A donor and its image at an impenetrable interface

Let r₁ and r₂ be the distances from z = −2 and z = 2 on the axis. An electron is kept to z > 0, with ψ = 0 on the boundary and H = −½∇² − 0.5/r₁ − 1/r₂ (its own image is neglected), in effective atomic units. Enclose E, the lowest level that is odd in y, in the continuum (y, z) plane.

Bounds are rounded outwards (lower ones down, upper ones up), as are the least and greatest ratios before they are added. Gaps come from the printed numbers.

Removing the wall and merging the charges gives E ≥ −1/2. Dropping the image and moving the wall up to the nucleus instead gives E ≤ −2/25.

With ξ, η = (r₁ ± r₂)/4 and ψ = y f(ξ)g(η), 2r₁r₂(H − ε)ψ/ψ = α(ξ) + β(η), where
  αf = (1 − ξ²)f″ − 3ξf′ − (8εξ² + 6ξ)f,
  βg = (η² − 1)g″ + 3ηg′ + (8εη² − 2η)g.
For positive f and g that vanish at the wall, min α + min β ≥ 0 proves E ≥ ε, and max α + max β ≤ 0 proves E ≤ ε, since (H − ε)ψ/ψ then has one sign (Barta). Write ε = −p²/8. Put t = (ξ − 1)/(ξ + 1) in f and η = 1 − t in g, with derivatives in t from now on. The form f = e^(−pξ)(ξ + 1)^σ u(t), with σ = 3/p − 1.5, keeps α bounded. When a quotient's numerator and denominator are expanded in t^j(1 − t)^(n − j), it is a weighted mean of the ratios of their coefficients.

At p = 1.46:
  5329αu = −(5329t − 10658t² + 5329t³)u″ − (7993.5 − 35866.36t − 3248.5t²)u′ − (1708.4336 + 3118.5t)u,
  u = 23 + 2t,
  α = (−55280.9728 − 3409.6472t + 260t²)/[5329(23 + 2t)],
  with ratios −55280.9728/122567 ≈ −0.4510, −113971.5928/255792 ≈ −0.4456, −58430.62/133225 ≈ −0.4386.
  βg = −(2t − t²)g″ − (3 − 3t)g′ − (4.1316 − 6.2632t + 2.1316t²)g, and a finite β needs g″(1) = 0,
  g = (1 − t)(30 − 16t + 8t² + t³ − 2t⁴ + t⁵) = 30 − 46t + 24t² − 7t³ − 3t⁴ + 3t⁵ − t⁶,
  β = (14.052 + 14.0016t − 98.212t² + 182.0796t³ − 137.5264t⁴ + 29.2104t⁵ + 10.5264t⁶ − 2.1316t⁷)/(30 − 16t + 8t² + t³ − 2t⁴ + t⁵),
  with ratios 14.052/30 ≈ 0.4684, 112.3656/194 ≈ 0.5792, 280.8896/542 ≈ 0.5182, 392.8636/851 ≈ 0.4616, 380.524/812 ≈ 0.4686, 232.1048/471 ≈ 0.4928, 76/154 ≈ 0.4935, 12/22 ≈ 0.5455.
Since −0.452 + 0.461 > 0, E ≥ −0.26645.

At p = 1.44:
  9αu = −(9t − 18t² + 9t³)u″ − (13.5 − 59.34t − 6t²)u′ − (4.3326 + 5.6875t)u,
  u = 11 + t,
  α = (−61.1586 − 7.5551t + 0.3125t²)/[9(11 + t)],
  with ratios −61.1586/99 ≈ −0.6178, −129.8723/207 ≈ −0.6274, −68.4012/108 ≈ −0.6333.
  βg = −(2t − t²)g″ − (3 − 3t)g′ − (4.0736 − 6.1472t + 2.0736t²)g,
  g = (1 − t)(19 − 10t + 6t² − 2t³ + t⁴) = 19 − 29t + 16t² − 8t³ + 3t⁴ − t⁵,
  β = (9.6016 − 2.4672t + 10.688t² − 26.2336t³ + 6.1904t⁴ + 10.2944t⁵ − 2.0736t⁶)/(19 − 10t + 6t² − 2t³ + t⁴),
  with ratios 9.6016/19 ≈ 0.5053, 55.1424/104 ≈ 0.5302, 142.376/241 ≈ 0.5908, 183.8784/302 ≈ 0.6089, 110.9696/216 ≈ 0.5137, 32/84 ≈ 0.3810, 6/14 ≈ 0.4286.
Since −0.617 + 0.609 < 0, E ≤ −0.25920.

Polynomials fitted to flatten α and β do better, and are checked exactly. Numerical solutions guide the fits and each ε. The ranges are taken at ε ≈ E, and gaps are relative to the free level's binding 2/9 for charge 1.
degree | range of α | range of β | lower | upper | relative gap | seconds
2 | 1.8e-5 | 4.1 | −0.42 | −0.14 | 1.3 | 0.2
3 | 6.9e-7 | 0.32 | −0.271 | −0.253 | 0.081 | 0.1
4 | 4.5e-8 | 0.21 | −0.269 | −0.257 | 0.054 | 0.1
6 | 4.3e-10 | 0.0068 | −0.26366 | −0.26330 | 0.0016 | 0.2
8 | 7.3e-12 | 2.7e-4 | −0.263493 | −0.263478 | 6.8e-5 | 0.2
11 | 3.1e-14 | 2.0e-6 | −0.26348550 | −0.26348539 | 5.0e-7 | 0.2
α and β approach the separation constants −0.5189 and 0.5189 (uncertified).

Varying the nucleus's z:
nucleus's z | lower | upper
1.4 | −0.24173 | −0.24172
1.8 | −0.25769 | −0.25768
2 | −0.26349 | −0.26348
2.8 | −0.27499 | −0.27498